Partition function of an Ising spin glass on a 3×5 patch of the triangular lattice

Spins σ = ±1 on sites a to o have H = −ΣJσσ′ over 30 bonds.
J = 1: ab, af, bg, de, di, jo, no
J = −1: ci, fl, gm, hm, lm, mn
J = 2: ag, bc, fk, gh, io
J = −2: bh, cd, ch, dj, ej, fg, gl, hi, hn, ij, in, kl
Bound ln Z at kT = 2.

Bounds are rounded outwards (lower ones down, upper ones up), and the gaps between them come from the printed numbers.

As a trial state, keep only the tree ab, ag, bc, cd, ch, dj, ej, fk, gl, hn, ij, kl, mn, no. Correlations multiply along it, with t₁ = tanh(1/2) = 0.4621 and t₂ = tanh(1) = 0.7616, so the other bonds' J⟨σσ⟩ are: af via glk, t₂⁴; bg via a, t₁t₂; bh via c, 2t₂²; ci via dj, t₂³; de via j, t₂²; di via j, t₂²; fg via kl, −2t₂³; fl via k, t₂²; gh via abc, −2t₁t₂³; gm via abchn, t₁²t₂⁴; hi via cdj, −2t₂⁴; hm via n, −t₁t₂; in via jdch, 2t₂⁵; io via jdchn, −2t₁t₂⁵; jo via dchn, t₁t₂⁴; lm via gabchn, −t₁²t₂⁵. Gibbs–Bogoliubov adds (5t₂² − t₂³ − 2t₁t₂³ − t₂⁴ + t₁t₂⁴ + 2t₂⁵ + t₁²t₂⁴ − 2t₁t₂⁵ − t₁²t₂⁵)/T to 15 ln 2 + 3 ln cosh(1/2) + 11 ln cosh(1), so ln Z ≥ 16.610. Retuning the tree's correlations gives 17.060, with mn moving most, to −0.07.

If a random tree contains each bond with probability ρ, then H is the mean of tree models with couplings J/ρ, and convexity bounds ln Z from above. With the three trees
ag, bh, ch, ci, de, di, fg, fk, gh, in, jo, lm, mn, no
af, bg, bh, ch, dj, ej, fl, gl, hi, hm, ij, in, io, kl
ab, ag, bc, cd, dj, ej, fg, fk, gh, gl, gm, hi, hn, io
equally likely, ln Z ≤ 15 ln 2 + (37/3) ln cosh(3/2) + (5/3) ln cosh(3) ≤ 24.797. Weighting all spanning trees by Π|J| makes ρ = |J| times the effective resistance: it runs from about 0.27 on ci to about 0.72 on ej. The unrounded values give 24.784.

Any n sites can hold Σρ ≤ n − 1, and within that limit the best ρ evens out |J|/ρ. Taking the densest part each time, and then contracting it, gives the bonds among b, c, d, h, i, j, n, o, with Σ|J| = 24 for seven tree bonds; then ab, af, ag, bg, fg, fk, fl, gh, gl, gm, hm, kl, lm, mn, with Σ|J| = 20 for six tree bonds; then de, ej, with Σ|J| = 3 for one tree bond. So ln Z ≤ 15 ln 2 + 7 ln cosh(12/7) + 6 ln cosh(5/3) + ln cosh(3/2) ≤ 24.676, whatever the signs.

Splitting Z by the relative signs of some spins merges them into one, which feels the sum of their fields. Each line bounds one branch's ln Z with its own best ρ, after any constant ΣJσσ′/T among the merged spins.
h = i: field −2b − 3c + d + 2g − 2j − m − 4n + 2o; −1 + 14 ln 2 + ln cosh(2) + 5 ln cosh(9/5) + 6 ln cosh(5/3) + ln cosh(3/2) ≤ 22.6050
h = −i: field −2b − c − d + 2g + 2j − m − 2o; 1 + 14 ln 2 + 9 ln cosh(14/9) + 3 ln cosh(3/2) + ln cosh(1) ≤ 21.8582
h = i = o: field −2b − 3c + d + 2g − j − m − 3n; 13 ln 2 + 2 ln cosh(7/4) + 7 ln cosh(23/14) + 3 ln cosh(3/2) ≤ 20.6556
h = i = −o: field −2b − 3c + d + 2g − 3j − m − 5n; −2 + 13 ln 2 + ln cosh(5/2) + 4 ln cosh(15/8) + 6 ln cosh(5/3) + ln cosh(3/2) ≤ 20.5518
h = −i = o: field −2b − c − d + 2g + 3j − m + n; 13 ln 2 + 4 ln cosh(13/8) + 5 ln cosh(8/5) + 2 ln cosh(3/2) + ln cosh(1) ≤ 19.7692
h = −i = −o: field −2b − c − d + 2g + j − m − n; 2 + 13 ln 2 + 11 ln cosh(3/2) + ln cosh(1) ≤ 20.8546
The table sums Z over these branches and those of further splits, giving each its own retuned tree for the lower bound. The spins are picked greedily for the upper bound, in an untimed search. Gaps are relative to ln Z − 15 ln 2, which by enumeration is 7.366.
spins merged | ln Z ≥ | ln Z ≤ | gap | time
hi | 17.287 | 22.993 | 77% | 0.1 s
hio | 17.332 | 21.918 | 62% | 0.3 s
hiob | 17.426 | 21.029 | 49% | 0.5 s
hiobg | 17.506 | 20.409 | 39% | 0.9 s
hiobgk | 17.660 | 19.203 | 21% | 1 s
hiobgkm | 17.707 | 18.651 | 13% | 2 s
hiobgkmd | 17.734 | 18.214 | 6.5% | 4 s

Of 16 rings of 3 bonds, 9 are frustrated; of 18 rings of 4 bonds, 10 are frustrated. Enumeration gives the levels −27 (×28), −25 (×14), −23 (×144), −21 (×92), … and ln Z = 17.763. Bethe's choice ρ = 1 gives 19.333, which the bounds already show to be too high. At other temperatures, without branching, ln Z is bounded as follows.
T | tree ≥ | exact | reweighted ≤
8 | 10.83 | 11.00 | 11.60
4 | 12.20 | 12.63 | 14.85
1 | 29.99 | 30.49 | 47.72
1/2 | 56.79 | 57.34 | 94.70